Masses 1, 4, 5 and 10 with charges 3, 2, 1 and 3 in a 3D trap, at coupling 0.2

In the 3D continuum (ħ = 1), with no exchange symmetry imposed,
H = p₁²/2 + p₂²/8 + p₃²/10 + p₄²/20 + 3r₁²/2 + r₂² + r₃²/2 + 3r₄²/2 + 1.2/r₁₂ + 0.6/r₁₃ + 1.8/r₁₄ + 0.4/r₂₃ + 1.2/r₂₄ + 0.6/r₃₄.
Bound the lowest energy E.

Final and intermediate bounds are rounded outwards (lower ones down, upper ones up), with their coefficients rounded in the safe direction. Gaps come from the printed bounds.

1. No repulsion. Dropping the positive repulsion leaves independent oscillators, so E ≥ (3/2)(√3 + √2/2 + √5/5 + √30/10) ≥ 5.151.

2. Tangents. By convexity in r², g/r ≥ 3g/(2d) − gr²/(2d³):
d = 1.5: 1.2/r₁₂ ≥ 1.2 − 0.356r₁₂²/2
d = 1.5: 0.6/r₁₃ ≥ 0.6 − 0.178r₁₃²/2
d = 1.4: 1.8/r₁₄ ≥ 1.9285 − 0.656r₁₄²/2
d = 1.4: 0.4/r₂₃ ≥ 0.4285 − 0.146r₂₃²/2
d = 1.3: 1.2/r₂₄ ≥ 1.3846 − 0.547r₂₄²/2
d = 1.3: 0.6/r₃₄ ≥ 0.6923 − 0.274r₃₄²/2
The potential is then at least 6.2339 + Σ Kᵢⱼrᵢ·rⱼ/2, with K = [1.81, 0.356, 0.178, 0.656; 0.356, 0.951, 0.146, 0.547; 0.178, 0.146, 0.402, 0.274; 0.656, 0.547, 0.274, 1.523].

3. A sum of squares. For symmetric B and the mass matrix M, Σ ‖(∇ⱼ + (Br)ⱼ)ψ‖²/(2mⱼ) ≥ 0 says that the kinetic energy plus r·BM⁻¹Br/2 is at least (3/2)Σ Bᵢᵢ/mᵢ. B = [1.33, 0.18, 0.1, 0.37; 0.18, 1.86, 0.15, 0.57; 0.1, 0.15, 1.35, 0.35; 0.37, 0.57, 0.35, 3.56] leaves
K − BM⁻¹B = [0.01731, 0.00881, −0.0017, −0.00047; 0.00881, 0.01671, −0.0022, 0.00193; −0.0017, −0.0022, 0.009625, −0.003475; −0.00047, 0.00193, −0.003475, 0.013015],
which is diagonally dominant, hence nonnegative. Dropping it, E ≥ 6.2339 + (3/2)(1.33 + 1.86/4 + 1.35/5 + 3.56/10) ≥ 9.865.

4. A Gaussian trial state. In exp(−r·Cr/20), ⟨pᵢ²⟩ = 0.15Cᵢᵢ, and each Cartesian component has the covariance 5C⁻¹. A component of rᵢⱼ has the variance σ² = 5(C⁻¹ᵢᵢ + C⁻¹ⱼⱼ − 2C⁻¹ᵢⱼ), and ⟨1/rᵢⱼ⟩ = √(2/π)/σ. Take C = [13, 2, 1, 5; 2, 17, 2, 7; 1, 2, 13, 4; 5, 7, 4, 31], whose leading minors are 13, 217, 2760, 71975, with C⁻¹ = [5930, −325, −140, −865; −325, 4715, −405, −960; −140, −405, 5805, −635; −865, −960, −635, 2760]/71975.
Kinetic energy: 0.075(13 + 17/4 + 13/5 + 31/10) ≤ 1.7213
Trap: (15/2)(3·5930 + 2·4715 + 5805 + 3·2760)/71975 ≤ 4.3041
Repulsion: √(28790/π)·(1.2/√11295 + 0.6/√12015 + 1.8/√10420 + 0.4/√11330 + 1.2/√9395 + 0.6/√9835) ≤ 5.4171
So E ≤ 1.7213 + 4.3041 + 5.4171 ≤ 11.443.

Result: 9.865 ≤ E ≤ 11.443. The gap is 25.1% of the trial energy's rise above step 1, 6.292.

Second case. With no exchange symmetry imposed,
H = p₁²/2 + p₂²/8 + p₃²/10 + p₄²/20 + 3r₁²/2 + r₂² + r₃²/2 + 3r₄²/2 + 3/r₁₂ + 1.5/r₁₃ + 4.5/r₁₄ + 1/r₂₃ + 3/r₂₄ + 1.5/r₃₄.

1. No repulsion. Dropping the positive repulsion leaves independent oscillators, so E ≥ (3/2)(√3 + √2/2 + √5/5 + √30/10) ≥ 5.15.

2. Tangents. By convexity in r², g/r ≥ 3g/(2d) − gr²/(2d³):
d = 1.8: 3/r₁₂ ≥ 2.5 − 0.515r₁₂²/2
d = 2: 1.5/r₁₃ ≥ 1.125 − 0.188r₁₃²/2
d = 1.7: 4.5/r₁₄ ≥ 3.970 − 0.916r₁₄²/2
d = 1.8: 1/r₂₃ ≥ 0.833 − 0.172r₂₃²/2
d = 1.7: 3/r₂₄ ≥ 2.647 − 0.611r₂₄²/2
d = 1.7: 1.5/r₃₄ ≥ 1.323 − 0.306r₃₄²/2
The potential is then at least 12.398 + Σ Kᵢⱼrᵢ·rⱼ/2, with K = [1.381, 0.515, 0.188, 0.916; 0.515, 0.702, 0.172, 0.611; 0.188, 0.172, 0.334, 0.306; 0.916, 0.611, 0.306, 1.167].

3. A sum of squares. B = [1.14, 0.31, 0.11, 0.61; 0.31, 1.48, 0.18, 0.65; 0.11, 0.18, 1.2, 0.43; 0.61, 0.65, 0.43, 2.53] leaves
K − BM⁻¹B = [0.017745, 0.00329, −0.00398, 0.006435; 0.00329, 0.00957, 0.00015, 0.00147; −0.00398, 0.00015, 0.00731, −0.00234; 0.006435, 0.00147, −0.00234, 0.012205],
which is diagonally dominant, hence nonnegative. Dropping it, E ≥ 12.398 + (3/2)(1.14 + 1.48/4 + 1.2/5 + 2.53/10) ≥ 15.40.

4. A Gaussian trial state. Take C = [11, 4, 2, 7; 4, 12, 2, 8; 2, 2, 9, 4; 7, 8, 4, 22], whose leading minors are 11, 116, 984, 13992, with C⁻¹ = [1648, −256, −128, −408; −256, 1585, −82, −480; −128, −82, 1708, −240; −408, −480, −240, 984]/13992.
Kinetic energy: 0.075(11 + 12/4 + 9/5 + 22/10) = 1.35
Trap: (15/2)(3·1648 + 2·1585 + 1708 + 3·984)/13992 ≤ 6.848
Repulsion: √(5596.8/π)·(3/√3745 + 1.5/√3612 + 4.5/√3448 + 1/√3457 + 3/√3529 + 1.5/√3172) ≤ 10.331
So E ≤ 1.35 + 6.848 + 10.331 ≤ 18.53.

Result: 15.40 ≤ E ≤ 18.53. The gap is 23.4% of the trial energy's rise above step 1, 13.38.